Matching powers in a factorization for a sech-type well on the line

(a) A particle on the line has H = −d²/dx² + V with V = −(11/4) sech²x + (51/4) sech⁴x − (65/4) sech⁶x + 2 sech⁸x − 4 sech¹⁰x (ħ²/2m = 1). E₀ is its lowest energy. Choose the factorization so as to cancel as much of V as possible. Does it give E₀ exactly?
(b) As in (a), with V = (41/4) sech⁴x − 15 sech⁶x − 4 sech¹⁰x.
(c) As in (a), with V = (25/4) sech²x + 6 sech⁴x − 14 sech⁶x − 4 sech⁸x − 4 sech¹⁰x.

Bounds are rounded outwards (lower ones down, upper ones up). Gaps and percentages come from the rounded numbers as printed.

(a) The ground state has no node, so work among even states. Put y = sech²x ∈ (0, 1], so that y′ = −2y tanh x, tanh²x = 1 − y and V = −11y/4 + 51y²/4 − 65y³/4 + 2y⁴ − 4y⁵.

For real W(x), integrating ‖ψ′ + Wψ‖² by parts gives H = A†A + U, with A = d/dx + W and U = V + W′ − W². As A†A ≥ 0, E₀ ≥ inf U, and a number lies under U if the difference can be written with no negative term. Take W = (k + by + ay²) tanh x, and cancel the coefficients in U of
  y⁵: a² − 4 = 0, take a = 2
  y⁴: −a² + 2ab + 2 = 4b − 2 = 0, so b = 1/2
  y³: −2ab + 2ak + b² + 5a − 65/4 = 4k − 8 = 0, so k = 2

With W = (2 + y/2 + 2y²) tanh x,
  W′ = y − 13y²/2 + 10y³ and W² = 4 − 2y + 25y²/4 − 25y³/4 + 2y⁴ − 4y⁵
  U = y/4 − 4
  U + 4 = y/4 ≥ 0
so E₀ ≥ −4, though not with equality, as U isn't constant.

It pays to cancel less. For W = (217y/50) tanh x,
  W′ = 651y²/50 − 217y/25 and W² = 47089y²/2500 − 47089y³/2500
  U = −1143y/100 + 4334y²/625 + 1616y³/625 + 2y⁴ − 4y⁵
  U + 391/100 = (1 − y)[y(y − 7/10)²(38/5 + 4y) + (5059/625)(y − 14055/20236)² + 2111/404720] ≥ 0
so E₀ ≥ −391/100 = −3.91.

Upper bound. The mean energy of any trial state is at least E₀. Take ψ = φ = sech³x, so that ψ′/φ = −3 tanh x. Averaging over the normalized φ², ⟨yⁿ⁺¹⟩/⟨yⁿ⟩ = 2(n + 3)/(2n + 7), so ⟨y⟩ = 6/7, ⟨y²⟩ = 16/21, ⟨y³⟩ = 160/231, ⟨y⁴⟩ = 640/1001 and ⟨y⁵⟩ = 256/429. Then
  kinetic = ⟨9 − 9y⟩ = 9 − 54/7 = 9/7
  potential = ⟨−11y/4 + 51y²/4 − 65y³/4 + 2y⁴ − 4y⁵⟩ = −33/14 + 68/7 − 2600/231 + 1280/1001 − 1024/429 = −771/154
and E₀ ≤ 9/7 − 771/154 = −573/154 < −3.720.

So −3.910 ≤ E₀ ≤ −3.720, a gap of 5.0% of the binding energy. Numerically (uncertified) E₀ ≈ −3.7832. On the same scale the lower bounds −4.000 and −3.910 miss it by 5.7% and 3.4%, and the upper by 1.7%.

(b) Put y = sech²x ∈ (0, 1], so that y′ = −2y tanh x, tanh²x = 1 − y and V = 41y²/4 − 15y³ − 4y⁵.

Take W = (k + by + ay²) tanh x, and cancel the coefficients in U of
  y⁵: a² − 4 = 0, take a = 2
  y⁴: 2ab − a² = 4b − 4 = 0, so b = 1
  y³: −2ab + 2ak + b² + 5a − 15 = 4k − 8 = 0, so k = 2

With W = (2 + y + 2y²) tanh x,
  W′ = 10y³ − 5y² and W² = 4 + 5y² − 5y³ − 4y⁵
  U = y²/4 − 4
  U + 4 = y²/4 ≥ 0
so E₀ ≥ −4, though not with equality, as U isn't constant.

It pays to cancel less. For W = (31/16 + y + 2y²) tanh x,
  W′ = −y/16 − 5y² + 10y³ and W² = 961/256 + 31y/256 + 39y²/8 − 19y³/4 − 4y⁵
  U = −961/256 − 47y/256 + 3y²/8 − y³/4
  U + 61/16 = 15/256 − 47y/256 + 3y²/8 − y³/4 = (1 − y)[(1/4)(y − 1/4)² + 11/256] ≥ 0
so E₀ ≥ −61/16 > −3.813.

Upper bound. Take ψ = φ = (sech x)^(7/2), so that ψ′/φ = −(7/2) tanh x. Averaging over the normalized φ², ⟨yⁿ⁺¹⟩/⟨yⁿ⟩ = (2n + 7)/(2(n + 4)), so ⟨y⟩ = 7/8, ⟨y²⟩ = 63/80, ⟨y³⟩ = 231/320 and ⟨y⁵⟩ = 1287/2048. Then
  kinetic = ⟨49/4 − 49y/4⟩ = 49/4 − 343/32 = 49/32
  potential = ⟨41y²/4 − 15y³ − 4y⁵⟩ = 2583/320 − 693/64 − 1287/512 = −13491/2560
and E₀ ≤ 49/32 − 13491/2560 = −9571/2560 < −3.738.

So −3.813 ≤ E₀ ≤ −3.738, a gap of 2.0% of the binding energy. Numerically (uncertified) E₀ ≈ −3.8004. On the same scale the lower bounds −4.000 and −3.813 miss it by 5.3% and 0.33%, and the upper by 1.6%.

(c) Put y = sech²x ∈ (0, 1], so that y′ = −2y tanh x, tanh²x = 1 − y and V = 25y/4 + 6y² − 14y³ − 4y⁴ − 4y⁵.

Take W = (k + by + ay²) tanh x, and cancel the coefficients in U of
  y⁵: a² − 4 = 0, take a = 2
  y⁴: −a² + 2ab − 4 = 4b − 8 = 0, so b = 2
  y³: −2ab + 2ak + b² + 5a − 14 = 4k − 8 = 0, so k = 2

With W = (2 + 2y + 2y²) tanh x,
  W′ = −2y − 2y² + 10y³ and W² = 4 + 4y + 4y² − 4y³ − 4y⁴ − 4y⁵
  U = y/4 − 4
  U + 4 = y/4 ≥ 0
so E₀ ≥ −4, though not with equality, as U isn't constant.

It pays to cancel less. For W = (47y/8) tanh x,
  W′ = 141y²/8 − 47y/4 and W² = 2209y²/64 − 2209y³/64
  U = −11y/2 − 697y²/64 + 1313y³/64 − 4y⁴ − 4y⁵
  U + 31/8 = (1 − y)[(y − 3/4)²(399/64 + 14y + 4y²) + (377/1024 − 19y/128)] ≥ 0
so E₀ ≥ −31/8 = −3.875.

Upper bound. Take ψ = φ = (sech x)^(9/2), so that ψ′/φ = −(9/2) tanh x. Averaging over the normalized φ², ⟨yⁿ⁺¹⟩/⟨yⁿ⟩ = (2n + 9)/(2(n + 5)), so ⟨y⟩ = 9/10, ⟨y²⟩ = 33/40, ⟨y³⟩ = 429/560, ⟨y⁴⟩ = 1287/1792 and ⟨y⁵⟩ = 2431/3584. Then
  kinetic = ⟨81/4 − 81y/4⟩ = 81/4 − 729/40 = 81/40
  potential = ⟨25y/4 + 6y² − 14y³ − 4y⁴ − 4y⁵⟩ = 45/8 + 99/20 − 429/40 − 1287/448 − 2431/896 = −3671/640
and E₀ ≤ 81/40 − 3671/640 = −475/128 < −3.710.

So −3.875 ≤ E₀ ≤ −3.710, a gap of 4.4% of the binding energy. Numerically (uncertified) E₀ ≈ −3.7747. On the same scale the lower bounds −4.000 and −3.875 miss it by 6.0% and 2.7%, and the upper by 1.7%.